Freezing one spin at a time: a lower bound for an eight-site piece of the square lattice in the attractive Hubbard model

The sites, with one orbital each, lie on a square grid:

 1   2   3
 4   5   6
 7   8

The 10 nearest-neighbour bonds are 1–2–3, 4–5–6, 7–8, 1–4, 2–5, 3–6, 4–7 and 5–8. The Hamiltonian is H = −Σ tᵢⱼhᵢⱼ + U Σ nᵢ↑nᵢ↓, where hᵢⱼ = Σσ (c†ᵢσ cⱼσ + h.c.) hops along a bond. The hopping tᵢⱼ is −0.3 on the diagonals 1–5, 2–4, 2–6, 3–5, 4–8, 5–7 and 6–8, and 1 on the other bonds, with U = −2.

We bound E₀, the lowest energy of this finite lattice model with eight electrons, from below using only 8×8 matrices.

Bounds are rounded outwards (lower ones down, upper ones up), unless marked “about”. Gaps and percentages come from the printed numbers.

The one-electron levels are −2.129, −1.414, −1.010, −0.600, −0.373, 0.884, 1.414 and 3.229, so eight free electrons close a shell below a gap of 0.227. Minimizing the one-body part and the interaction separately gives about −18.31. From above, the best determinant found gives −14.717 and a Lanczos vector of spin 0 over 4900 determinants gives E₀ ≤ −15.132, a correlation energy of 0.415.

Every multiplet has a state with four electrons of each spin. Write H = H↑ + H↓, where H↑ has the up spins' one-body terms and half of the interaction. The down electrons don't move in H↑ (a Falicov–Kimball model), so its minimum is found by freezing them on four sites, lowering those by 1, and filling the lowest four levels. H↓ has the same minimum. There are 70 patterns, in 38 symmetry classes, and all were bounded in interval arithmetic in <0.01 s. These are the lowest eight and the highest two. A bond is cut if just one of its ends holds a frozen electron.

frozen on | equivalent patterns | nearest-neighbour bonds cut | moving electrons there | energy ≥
{2, 4, 6, 8} | 1 | 10 | 2.95 | −7.8432
{1, 3, 5, 7} | 1 | 10 | 3.02 | −7.7122
{2, 4, 5, 6} | 2 | 6 | 2.82 | −7.7115
{1, 2, 6, 8} | 2 | 7 | 2.72 | −7.6655
{1, 2, 4, 6} | 2 | 6 | 2.66 | −7.6569
{1, 2, 5, 6} | 2 | 5 | 2.74 | −7.6180
{2, 5, 6, 7} | 2 | 7 | 2.87 | −7.5900
{2, 5, 6, 8} | 2 | 5 | 2.57 | −7.5772
{2, 3, 4, 7} | 1 | 6 | 2.59 | −7.2589
{3, 6, 7, 8} | 1 | 4 | 2.38 | −7.2272

With {2, 4, 6, 8} frozen, the filled levels are −2.670, −2, −1.600 and −1.573, and the next is −0.425. No pattern cuts more than its 10 bonds. Before rounding, the filled levels add up to the table's first energy, so E₀ ≥ 2×(−7.8432) = −15.6864. That closes 83% of the distance from −18.31 to the upper bound and leaves 134% of the correlation energy.

Nothing yet makes the frozen and the moving electrons share one density, as the two spins do at Sᶻ = 0 in any multiplet. Adding Σ wᵢ(nᵢ↑ − nᵢ↓) to H↑ and subtracting it from H↓ leaves H unchanged, and keeps the halves mirror images. A moving electron now pays wᵢ and a frozen one −wᵢ. The table gives mean densities per spin and site for the pattern above, each rounded on its own, and tuned values of w, with w₁ = 0.

equivalent sites | frozen | moving | trial state | w
1 | 0 | 0.30 | 0.45 | 0
2, 4 | 1 | 0.74 | 0.65 | −0.08
3, 7 | 0 | 0.22 | 0.28 | −0.12
5 | 0 | 0.30 | 0.47 | 0.09
6, 8 | 1 | 0.74 | 0.61 | −0.11

lowest patterns now | bonds cut | filled levels' sum ≥ | Σw over the pattern | energy ≥
{2, 4, 6, 8} | 10 | −8.1534 | −0.38 | −7.7734
{1, 3, 5, 7} | 10 | −7.9207 | −0.15 | −7.7707
{2, 4, 5, 6} | 6 | −7.9500 | −0.18 | −7.7700
{1, 2, 5, 6} | 5 | −7.8347 | −0.1 | −7.7347
{1, 2, 4, 5} | 4 | −7.7831 | −0.07 | −7.7131
{1, 4, 5, 6} | 5 | −7.7771 | −0.1 | −7.6771

So E₀ ≥ 2×(−7.7734) = −15.5468, and the gap shrinks by 25%, to 100% of the correlation energy. For other U and electron numbers N the same steps give:

U | N | a lowest pattern at w = 0 | bonds cut | E₀ ≥ | with tuned w | E₀ ≤ (determinant)
−4 | 8 | {2, 4, 6, 8} | 10 | −21.980 | −21.895 | −20.348
0.5 | 8 | {1, 3, 5, 7} | 10 | −9.547 | −9.354 | −9.255
2 | 8 | {1, 3, 5, 7} | 10 | −7.687 | −7.559 | −6.562
4 | 8 | {1, 3, 5, 7} | 10 | −5.980 | −5.905 | −4.291
8 | 8 | {1, 3, 5, 7} | 10 | −4.023 | −3.999 | −2.393
16 | 8 | {1, 3, 5, 7} | 10 | −2.333 | −2.331 | −1.236
−2 | 2 | {5} | 4 | −5.050 | −4.832 | −4.649
−2 | 4 | {2, 4} | 6 | −8.899 | −8.745 | −8.229
−2 | 6 | {1, 3, 5} | 8 | −12.343 | −12.286 | −11.536
−2 | 10 | {2, 4, 5, 6, 7} | 6 | −18.029 | −17.878 | −17.368
−2 | 12 | {1, 3, 4, 5, 6, 8} | 5 | −18.880 | −18.755 | −18.384
−2 | 14 | {1, 2, 3, 4, 6, 7, 8} | 4 | −19.089 | −18.869 | −18.782